Spin-polarized electrons in a Landau level at ν = 4/9 with V₁ and V₃ repulsion: bounds in the thermodynamic limit

Spin-polarized electrons are restricted to a Landau level of the infinite plane, at filling ν = 4/9. Pairs of relative angular momentum m have the energies V₁ = 1 and V₃ = 1, and the others none. The magnetic length is 1. Bound e, the least energy per particle of a translation-invariant state.

Bounds are rounded outwards (lower ones down, upper ones up). Gaps come from the printed numbers.

Uniform Hartree–Fock has e₀ = 2ν Σ V_m = 16/9. Fourier components b_G of the local filling add Σ b_G² U(G)/(2ν), where U = 4 Σ V_m L_m(G²) exp(−G²/2) = (8 − 16 G² + 6 G⁴ − (2/3) G⁶) exp(−G²/2). These periodic states (the crystals are triangular), averaged over translations, bound e from above. Each shows its first shells with |b_G| > 0.002, with U at the unrounded G, and r collects the other shells and the rounding.
Stripes of wave number 1.2, G ≈ 1.20, 2.40, 3.60: e₀ + (9/8)·[2·0.313²·(−2.234) + 2·0.054²·(−0.701) + 2·0.092²·(−0.986) + r] ≤ 1.261, with r ≈ −0.0016.
Electron crystal, G ≈ 1.80, 3.11, 3.59: e₀ + (9/8)·[6·0.197²·(−0.710) + 6·0.045²·(−1.498) + 6·0.010²·(−0.998) + r] ≤ 1.571, with r ≈ −0.0005.
Two-electron bubbles, G ≈ 1.27, 2.20, 2.54: e₀ + (9/8)·[6·0.177²·(−2.230) + 6·0.027²·(−0.397) + 6·0.055²·(−0.973) + r] ≤ 1.238, with r ≈ −0.0414.
Three-electron bubbles, G ≈ 1.04, 1.80, 2.07: e₀ + (9/8)·[6·0.173²·(−1.807) + 6·0.036²·(−0.710) + 6·0.058²·(−0.334) + r] ≤ 1.368, with r ≈ −0.028.

The pair projector on m has the Fourier transform 4π L_m(q²) exp(−q²/2), with Laguerre's L_m. A positive-definite interaction costs at least its Hartree energy less its self-energy, which for that projector is ν − (−1)^m per particle. Pairs with even m don't occur, so their energies can be changed freely, and the others can be lowered. So use any pair energies w_m with w_m ≤ V_m for odd m and P(x) = Σ w_m L_m(x) ≥ 0 for x = q² ≥ 0. Then e ≥ −(5/9) Σ_even w_m + (13/9) Σ_odd w_m.
With w₀, …, w₄ = 1.882, 1, 0.77, 0.416, 0.209, Σ w_m L_m(x) = 4.277 − 4.624 x + 3.272 x²/2! − 1.252 x³/3! + 0.209 x⁴/4!. An exact root count shows P ≥ 0, with local minima of 0.00099 at q ≈ 1.51 and 0.0052 at q ≈ 3.11. So e ≥ (−5/9)·2.861 + (13/9)·1.416 ≥ 0.455.

The table gives the best such bound, with w_m to six places, as more m are used, so its rows are separate certificates that can beat the more coarsely rounded working above. It also describes the dual optimum (uncertified): the rings where P = 0, which carry all its structure factor, and its pairs per particle in each channel, which would be 8/9 without correlations.
m ≤ | e ≥ | gap | first rings, q | pairs, m = 1, 3, … | time
0 | 0.000 | 229% | – | – | 9 ms
2 | 0.000 | 229% | – | – | 0.2 s
4 | 0.456 | 145% | 1.51, 3.11 | 0.46, 0 | 0.7 s
6 | 0.456 | 145% | 1.51, 3.11 | 0.46, 0, 3.07 | 0.7 s
8 | 0.456 | 145% | 1.51, 3.11 | 0.46, 0, 3.06, 0.44 | 0.7 s
12 | 0.491 | 138% | 1.48, 2.81, 3.25 | 0.49, 0, 2.73, 0.57 | 0.5 s
20 | 0.503 | 136% | 1.47, 2.89, 3.39 | 0.50, 0, 2.59, 0.85 | 0.3 s
32 | 0.504 | 136% | 1.46, 2.87, 3.11 | 0.50, 0, 2.58, 0.85 | 1 s
So 0.504 ≤ e ≤ 1.238, with the lower bound from the row m ≤ 32, whose own certificate isn't printed. Gaps are shares of e₀ − 1.238 ≈ 0.54, and include the trial state's error.

Other fillings, with m ≤ 20:
ν | e ≥ | e ≤ | best state tried
1/6 | 0.000 | 0 | Laughlin 1/5 with quasiholes
1/4 | 0.000 | 0.301 | electron crystal
1/3 | 0.062 | 0.708 | two-electron bubbles
2/5 | 0.320 | 1.001 | two-electron bubbles
1/2 | 0.746 | 1.526 | stripes of wave number 1.2